Casimir bounds for spins 1/2 on a triangulated polyhedron with 16 vertices

All 16 sites have spin s = 1/2. H = Σ J Sᵢ·Sⱼ over 42 bonds:
J = 1 on the path 1–2–…–16, 1–3, 1–5, 1–6, 2–4, 2–5, 3–6, 3–14, 3–15, 4–8, 4–14, 5–7, 5–8, 6–15, 7–9, 7–11, 7–15, 8–13, 8–14, 9–11, 9–13, 10–12, 10–13, 11–15, 11–16, 12–16, 13–16, 14–16
Bound E₀, the lowest of its 65,536 energies, by splitting H into solvable pieces.

Bounds are rounded outwards (lower ones down, upper ones up). Gaps, the slack and its shares come from the printed numbers.

If H is a sum of pieces, E₀ is at least the sum of their lowest eigenvalues. S(A) sums the spins on the sites A, so S(A)² = Σ s(s+1) + 2Σ Sᵢ·Sⱼ. Two such spins of sizes a and b, coupled to c (written a ⊗ b → c), have S(A)·S(B) = [c(c+1) − a(a+1) − b(b+1)]/2. Images are under the 8 symmetries generated by (1 2)(4 6)(7 8)(11 13)(14 15), (1 2)(3 5)(4 6)(7 14)(8 15)(9 16)(10 12)(11 13) and (1 12)(2 10)(3 11)(4 9)(5 13)(6 16)(7 14).

Minimizing each bond, E₀ ≥ −42×(1/2)×(1/2 + 1) = −31.5. That would need S₃·S(1,2,4,6,14,15) = −6×0.75 = −4.5, below its minimum −2.

A star is a site with some of its neighbours. A linear program shares the couplings among stars:
  0.5 S₃·S(1,2,4,6,14,15) ≥ −0.5×(1/2)×(3 + 1) = −1 [4 images]
  0.5 S₇·S(5,6,8,9,11,15) ≥ −0.5×(1/2)×(3 + 1) = −1 [4 images]
  0.5 S₄·S(2,3,5,8,14) ≥ −0.5×(1/2)×(5/2 + 1) = −0.875; likewise S₆·S(1,3,5,7,15), S₉·S(7,8,10,11,13) and S₁₆·S(11…15)
  0.5 S₁·S(2,3,5,6) ≥ −0.5×(1/2)×(2 + 1) = −0.75; likewise S₂·S(1,3,4,5), S₁₀·S(9,11,12,13) and S₁₂·S(10,11,13,16)
Pairs in several pieces get their full J: 2×0.5 = 1 on 1–2, 1–3, 1–6, 3–4, 3–14, 4–8, 7–8 (and pairs equivalent by symmetry). So E₀ ≥ −4×1 − 4×1 − 4×0.875 − 4×0.75 = −14.5. No weights do better: ⟨Sᵢ·Sⱼ⟩ = −0.25 on 1–2, 1–3, 3–4, 4–8, 7–8; −0.75 on 1–6; −0.5 on 3–14 (and images) obeys all such inequalities at this energy. But it makes S(1,3,6)² = 2.25 + 2×(−2×0.25 − 0.75) = −0.25, below its minimum 0.75.

Adding triangles:
  0.25 S(1,2,3)² ≥ 0.25×(1/2)×(3/2) = 0.1875; likewise S(1,2,5)², S(10,11,12)² and S(10,12,13)²
  0.25 S(1,3,6)² ≥ 0.25×(1/2)×(3/2) = 0.1875 [8 images]
  0.25 S(3,4,14)² ≥ 0.25×(1/2)×(3/2) = 0.1875 [8 images]
  0.25 S(3,14,15)² ≥ 0.25×(1/2)×(3/2) = 0.1875; likewise S(5,7,8)², S(7,11,15)² and S(8,13,14)²
  0.25 S(4,8,14)² ≥ 0.25×(1/2)×(3/2) = 0.1875; likewise S(6,7,15)², S(7,8,9)² and S(14,15,16)²
Pairs in several pieces get their full J: 2×0.5 = 1 on 1–2, 1–3, 1–6, 3–4, 3–14, 4–8, 7–8 (and pairs equivalent by symmetry). Subtract the squares' s(s+1) terms, 21×0.75 = 15.75. So E₀ ≥ 4×0.1875 + 8×0.1875 + 8×0.1875 + 4×0.1875 + 4×0.1875 − 15.75 = −10.5. Bicliques such as S(3,5)·S(1,2,4,6) gain nothing.

Any state's mean energy bounds E₀ from above. A collinear state with 2, 5, 6, 9, 11, 12, 14 down frustrates 14 bonds and gives −28×0.25 + 14×0.25 = −3.5. In a coupled state Sᵢ acts as gᵢS(A) (projection theorem), with g = 1 at first. Joining A to B adds the energy K times the product S(A)·S(B), where K = Σ J gᵢgⱼ over the bonds between them:
  Align S(1,4) to 1: g = 1/2.
  Align S(3,5) to 1: g = 1/2.
  Align S(7,14) to 1: g = 1/2.
  Align S(8,15) to 1: g = 1/2.
  Align S(10,16) to 1: g = 1/2.
  Align S(11,13) to 1: g = 1/2.
  S₉ with S(11,13), 1/2 ⊗ 1 → 1/2: product (0.75 − 0.75 − 2)/2 = −1, K = 2×1×(1/2) = 1, energy −1; g scales by (0.75 − 1)/0.75 = −1/3 and 4/3.
  S(1,4) with S₂, 1 ⊗ 1/2 → 1/2: product (0.75 − 2 − 0.75)/2 = −1, K = 2×1×(1/2) = 1, energy −1; g scales by (2 − 1)/0.75 = 4/3 and −1/3.
  S(10,16) with S₁₂, 1 ⊗ 1/2 → 1/2: product (0.75 − 2 − 0.75)/2 = −1, K = 2×1×(1/2) = 1, energy −1; g scales by (2 − 1)/0.75 = 4/3 and −1/3.
  S(9,11,13) with S(10,12,16), 1/2 ⊗ 1/2 → 0: product (0 − 0.75 − 0.75)/2 = −0.75, K = 3×1×(−1/3)×(2/3) + 4×1×(2/3)×(2/3) = 10/9, energy −5/6.
  S(1,2,4) with S(3,5), 1/2 ⊗ 1 → 1/2: product (0.75 − 0.75 − 2)/2 = −1, K = 4×1×(1/2)×(2/3) + 2×1×(−1/3)×(1/2) = 1, energy −1; g scales by (0.75 − 1)/0.75 = −1/3 and 4/3.
  S(1…5) with S₆, 1/2 ⊗ 1/2 → 0: product (0 − 0.75 − 0.75)/2 = −0.75, K = 1×(−2/9) + 2×1×(2/3) = 10/9, energy −5/6.
  S(7,14) with S(8,15), 1 ⊗ 1 → 0: product (0 − 2 − 2)/2 = −2, K = 4×1×(1/2)×(1/2) = 1, energy −2.
So E₀ ≤ −4×1 − 2×5/6 − 2 = −23/3, with S = 0.

method | certified E₀ | relative gap to −8.2640
42 bonds | ≥ −31.5000 | 281%
+ 604 stars | ≥ −14.5000 | 75%
+ 28 triangles | ≥ −10.5000 | 27%
+ 63 bicliques | ≥ −10.5000 | 27%
+ mixtures of S(A)², S(B)², S(A)·S(B) on pairs, ≤ 6 connected sites, stars or bicliques (0.3 s) | ≥ −9.4346 | 14%
SDP, ⟨O†O⟩ ≥ 0 for O linear in the spins (23 moments, <0.1 s) | ≥ −13.5965 | 65%
SDP, O quadratic (772 moments, 1 s) | ≥ −8.7284 | 5.6%
collinear | ≤ −3.5000 | 58%
coupled | ≤ −7.6666 | 7.2%
matrix-product state (60 multiplets kept, S = 0, 1 s) | ≤ −8.2640 | 0

Uncertified ⟨Sᵢ·Sⱼ⟩, averaged over images, in the matrix-product state (coupled state in brackets): −0.540 (−0.500) on 1–2, −0.102 (−0.083) on 1–3, −0.197 (−0.167) on 1–6, −0.362 (−0.417) on 3–4, −0.053 (0.000) on 3–14, −0.079 (0.000) on 4–8, −0.406 (−0.500) on 7–8. The last split's slack, −8.264 + 10.5 = 2.236, divides among its pieces by how far their means in that state (from unrounded correlations) exceed their minima:
piece | mean | minimum | share with images
0.25 S(3,4,14)² | 0.316 | 0.1875 | 46%
0.25 S(3,14,15)² | 0.307 | 0.1875 | 21%
0.25 S(4,8,14)² | 0.280 | 0.1875 | 17%
0.25 S(1,3,6)² | 0.232 | 0.1875 | 16%
0.25 S(1,2,3)² | 0.190 | 0.1875 | <0.5%